The 4fδ level of FBe¹²⁺ at R = 1 bohr

An electron in ℝ³ has H = −½Δ − 9/r_A − 4/r_B in atomic units, with A and B fixed 1 apart. In ξ = r_A+r_B and η = r_B−r_A, 4fδ has axial angular momentum m = 2, no node in ξ and one node in η. We enclose the 4fδ eigenvalue E.

Bounds are rounded outwards (lower ones down, upper ones up). Gaps and percentages come from the printed numbers, unless stated otherwise.

At R = 0 the level is the 4f state of charge 13, at −169/32. 3dδ and 4fδ never cross, so at large R they end at −9/2 (n = 3 on A) and −81/32 (n = 4 on A), 4fδ with parabolic numbers n₁ = 0, n₂ = 1.

With E = −2p², 2r_Ar_B(H−E) splits into
X = −∂(ξ²−1)∂ + 4/(ξ²−1) + p²(ξ²−1) − 13ξ on ξ > 1 and Y = −∂(1−η²)∂ + 4/(1−η²) + p²(1−η²) − 5η on |η| < 1.
Let α be X's lowest eigenvalue, and β Y's second. Both grow with p, and they cancel at the p of 4fδ. So any p and λ with α ≥ λ ≥ −β prove E ≥ −2p², and the reverse inequalities prove the reverse.

For a lower bound take p = 1.61 and λ = −13.75, and put ν = 13/2p = 650/161 and x = 3.22(ξ−1). Expand in Laguerre functions, f = x e^(−x/2) Σ cₖLₖ⁽²⁾(x), whose squared norms go as the binomials C(k+2,2). X is the diagonal 6.44(k+3/2) − ν(ν−1) − 13, plus D†D with D = x d/dx + x/2 − 489/161, minus 6.44/(x+6.44). D†D is a sum of squares that link neighbouring k. The last term is −1 plus more squares, since f²x/(x+6.44) is the minimum of (f−d)² + xd²/6.44 over a second series d with coefficients dₖ. Dropping the squares that reach k ≥ 3 can only lower X + 13.75. It leaves a diagonal tail ≥ 16.4 and this form, exact in the proof and rounded here:
−2.852c₀² + 10.76c₁² + 60.17c₂² + (2.037c₀ + 3c₁)² + 3(1.037c₁ + 4c₂)² + (c₀ − d₀)² + 3(c₁ − d₁)² + 6(c₂ − d₂)² + 0.4658(d₀ − d₁)² + 1.863(d₁ − d₂)².
Gaussian elimination, here and below on the exact form, gives the pivots 1.47 (d₀), 1.62 (c₀), 5.12 (d₁), 2.24 (c₁), 6.99 (d₂), 44.3 (c₂). Each negative one counts an eigenvalue under λ, and with no negative pivot, α ≥ −13.75.

On series Σ (2l+1)uₗPₗ⁽²⁾(η) of associated Legendre functions, Y − 13.75 has the form Σ C(l+2,4)[(2l+1)(l²+l−18.75)uₗ² + 5(l+3)(uₗ−uₗ₊₁)² + 2.5921(l+3)(l+4)(uₗ−uₗ₊₂)²/(2l+3)]. Dropping the squares that reach l ≥ 7 leaves a tail ≥ 37.25 and this symmetric 5×5 band matrix:
l | diagonal | to l+1 | to l+2 | pivot
2 | −27.64 | −25 | −11.11 | −27.6
3 | −0.7677 | −150 | −60.48 | 21.8
4 | 1053 | −525 | −197.9 | 161
5 | 6317 | −1400 | – | 964
6 | 22755 | – | – | 15900
With one negative pivot, β ≥ 13.75 and E ≥ −2(1.61)² ≥ −5.185.

For an upper bound keep every square, but set the coefficients with k ≥ 3 or l ≥ 7 to zero, which can only raise α and β. At p = 1.6, λ = −13.8 and ν = 65/16, X + 13.8 gives
−3.041c₀² + 10.08c₁² + 58.55c₂² + (2.063c₀ + 3c₁)² + 3(1.063c₁ + 4c₂)² + 6(0.0625c₂)² + (c₀ − d₀)² + 3(c₁ − d₁)² + 6(c₂ − d₂)² + 0.4688(d₀ − d₁)² + 1.875(d₁ − d₂)² + 4.688d₂²,
which is about −11 at (d₀, c₀, d₁, c₁, d₂, c₂) = (11, 18, −2, −5, 0, 1), so α < −13.8. Y − 13.8 gives Σ C(l+2,4)[(2l+1)(l²+l−18.8)uₗ² + 5(l+3)(uₗ−uₗ₊₁)² + 2.56(l+3)(l+4)(uₗ−uₗ₊₂)²/(2l+3)]:
l | diagonal | to l+1 | to l+2 | pivot
2 | −28.03 | −25 | −10.97 | −28.0
3 | −3.267 | −150 | −59.73 | 19.0
4 | 1043 | −525 | −195.5 | 14.8
5 | 6793 | −1400 | – | −56490
6 | 26933 | – | – | 27904
With 2 negative pivots, β < 13.8 and E < −5.120.

Keeping N Laguerre and L Legendre terms, and tuning p, gives these bounds on E. The spreads are the distances between the two bounds on α, and on β, at the true p.
N | L | α spread | β spread | lower | upper | gap/(−E) | time
0 | 0 | – | – | −9.39 | none | – | 5 ms
2 | 3 | 0.2 | 2 | −5.82 | −5.11 | 14% | 8 ms
3 | 5 | 1×10⁻⁵ | 0.006 | −5.1657 | −5.1638 | 0.037% | 7 ms
3 | 7 | 1×10⁻⁵ | 2×10⁻⁶ | −5.1638823 | −5.1638786 | 7.2×10⁻⁵% | 7 ms
4 | 9 | 1×10⁻⁷ | 3×10⁻¹⁰ | −5.163879850 | −5.163879811 | 7.6×10⁻⁷% | 8 ms
The first row, with no squares, solves 6p + 6.5/p − 42.25/p² = 7. With long cuts but one whole group of squares omitted, the bound is −7.13 without 5(1−η) (38% too low), −5.89 without D†D (14% too low), −5.85 without p²(1−η²) (13% too low) and −5.29 without the differences of the dₖ (2.4% too low).

Uncertified, the eigenfunctions of X and Y for 4fδ have ⟨ξ⟩ = 2.496, ⟨ξ²⟩ = 6.812, ⟨η⟩ = −0.009 and ⟨η²⟩ = 0.313. So ⟨1/r_A⟩ = 2(2.496 − 0.009)/(6.812 − 0.313) = 0.765, ⟨1/r_B⟩ = 2(2.496 + 0.009)/(6.812 − 0.313) = 0.771. Their unrounded values give ⟨−½Δ⟩ = 4.81 and, by the virial theorem, dE/dR = 0.35.

Changing the number of ξ nodes from 0, cuts that reach a gap of 0.01% before rounding give:
level | ξ, η nodes | p | N | L | E
4fδ | 0, 1 | 1.6 | 3 | 6 | [−5.1640, −5.1638]
5fδ | 1, 1 | 1.3 | 4 | 6 | [−3.3116, −3.3115]
6fδ | 2, 1 | 1.1 | 6 | 5 | [−2.3053, −2.3051]
7fδ | 3, 1 | 0.92 | 11 | 5 | [−1.6971, −1.6970]
8fδ | 4, 1 | 0.81 | 17 | 5 | [−1.3016, −1.3015]
Written as −169/(2(n−δ)²), their midpoints have the quantum defects δ ≈ −0.045, −0.051, −0.054, −0.056 and −0.057.